Stretching zero-point energy of CuOH

Consider the 2 bonds of CuOH, leaving out all other motion: 1 is Cu–O (1.793 Å, a = 1.82 Å⁻¹); 2 is O–H (0.963 Å, a = 2.33 Å⁻¹). With Δrᵢ a bond's extension and aᵢ its Morse parameter, let xᵢ = aᵢΔrᵢ ∈ ℝ, pᵢ = −i∂/∂xᵢ and yᵢ = 1 − exp(−xᵢ). Wilson's kinetic matrix and B3LYP/def2-TZVPP force constants, rounded and without couplings under 0.4%, give symmetric matrices g and f. In cm⁻¹, H = p·gp + y·fy, with

p·gp = 4.38p₁² + 96.5p₂² − 2.9p₁p₂,
y·fy = 21700y₁² + 38100y₂² + 310y₁y₂.

Bound its lowest eigenvalue E. All claims are about this model, not about experiment.

Bounds, including any figure marked "at least" or "at most", are rounded outwards (lower ones down, upper ones up); within lower bounds, ε and d·η/2 are rounded up, and the bonds' energies down, while the full N is shrunk slightly. The percentages below come from the printed numbers.

Uncoupled, each bond would be a Morse oscillator with energy √(gᵢᵢfᵢᵢ) − gᵢᵢ/4, in all 307.2003 + 1893.3343 = 2200.5346. Since |2gᵢⱼpᵢpⱼ| ≤ ε(gᵢᵢpᵢ² + gⱼⱼpⱼ²) for ε = |gᵢⱼ|/√(gᵢᵢgⱼⱼ), and likewise for f, paying for the cross terms leaves the shares (0.929, 0.929) of the gᵢᵢ and (0.994, 0.994) of the fᵢᵢ. So E ≥ 295.23 + 1820.17 = 2115.4, and with one quantum in bond 1 the next level is at least 2699.78.

Completing a square with any vector field F(x) gives p·gp ≥ div F − F·g⁻¹F. Take F = N(y − η) for a matrix N with diagonal d, so that div F = Σdᵢ(1 − yᵢ), and put η = f⁻¹d/2. What remains is a quadratic form, and

E ≥ tr N − d·η/2 whenever f − Nᵀg⁻¹N ⪰ 0.

For N = diag(283, 1890.9) that matrix has the pivots 3320, 3.58, and E ≥ 2173.9 − 24.34. The choice N = √(gf) makes the matrix vanish. Its trace is half the sum of the harmonic frequencies 615.0, 3834.9, which before their rounding is at least 2224.9882. It has d = (307.64, 1917.35) and η = (0.00691, 0.0251), whose unrounded values give d·η/2 ≤ 25.1581. A rounded version that passes the test exactly is N = [307.63, −24.52; −7.42, 1917.35], which gives 2199.822.

From above, take the product of exp(−bᵢ(1 − mᵢ)xᵢ + bᵢyᵢ), with b = (70.39, 19.87) and means ⟨y⟩ = m = (0.00692, 0.0251). Its energy is 1087.751 (kinetic) + 1087.742 (variances) + 25.096 (m·fm). Ritz's method multiplies it by polynomials in y. Each distance below is to the best opposite bound, 2199.832024 or 2199.832050, relative to the anharmonic correction 25.1581.

method | bound | distance | time
N diagonal | ≥ 2149.56 | 200% | 20 ms
N full (4 entries) | ≥ 2199.8301 | 0.0078% | 2 ms
degree 0 (1 function) | ≤ 2200.59 | 3.0% | 10 ms
degree 2 (6 functions) | ≤ 2199.848 | 0.064% | 10 ms
degree 4 (15 functions) | ≤ 2199.832109 | 0.00034% | 20 ms
degree 6 (28 functions) | ≤ 2199.832050 | 0.00010% | 10 ms

Temple's inequality, with the variance 0.01242 at degree 6 and the next level's bound 2699.78, gives E ≥ 2199.832024. That beats the full N. So 2199.832024 ≤ E ≤ 2199.832050 for CuOH, and the uncoupled value is too high by at least 0.70.

Relative to the diagonal, bonds 1 and 2 are coupled by −0.071 in g and 0.005 in f, and their y's have correlation −0.026 in the Ritz state. Ignoring it costs at most 51 from below (N diagonal) and at most 0.76 from above (a product).

For other masses, recalculate the full N, and the Ritz value at degree 6 with b and m adapted to the new g. A deuteron on bond 2 makes g₂₂ = 51.13 and 1688.8721 ≤ E ≤ 1688.8755.

Gaps and ratios use the printed bounds unless stated. Intermediate decimals and uncertified values are each rounded from full precision. The final lower bound is from Temple's inequality. The rounded N that is printed proves less.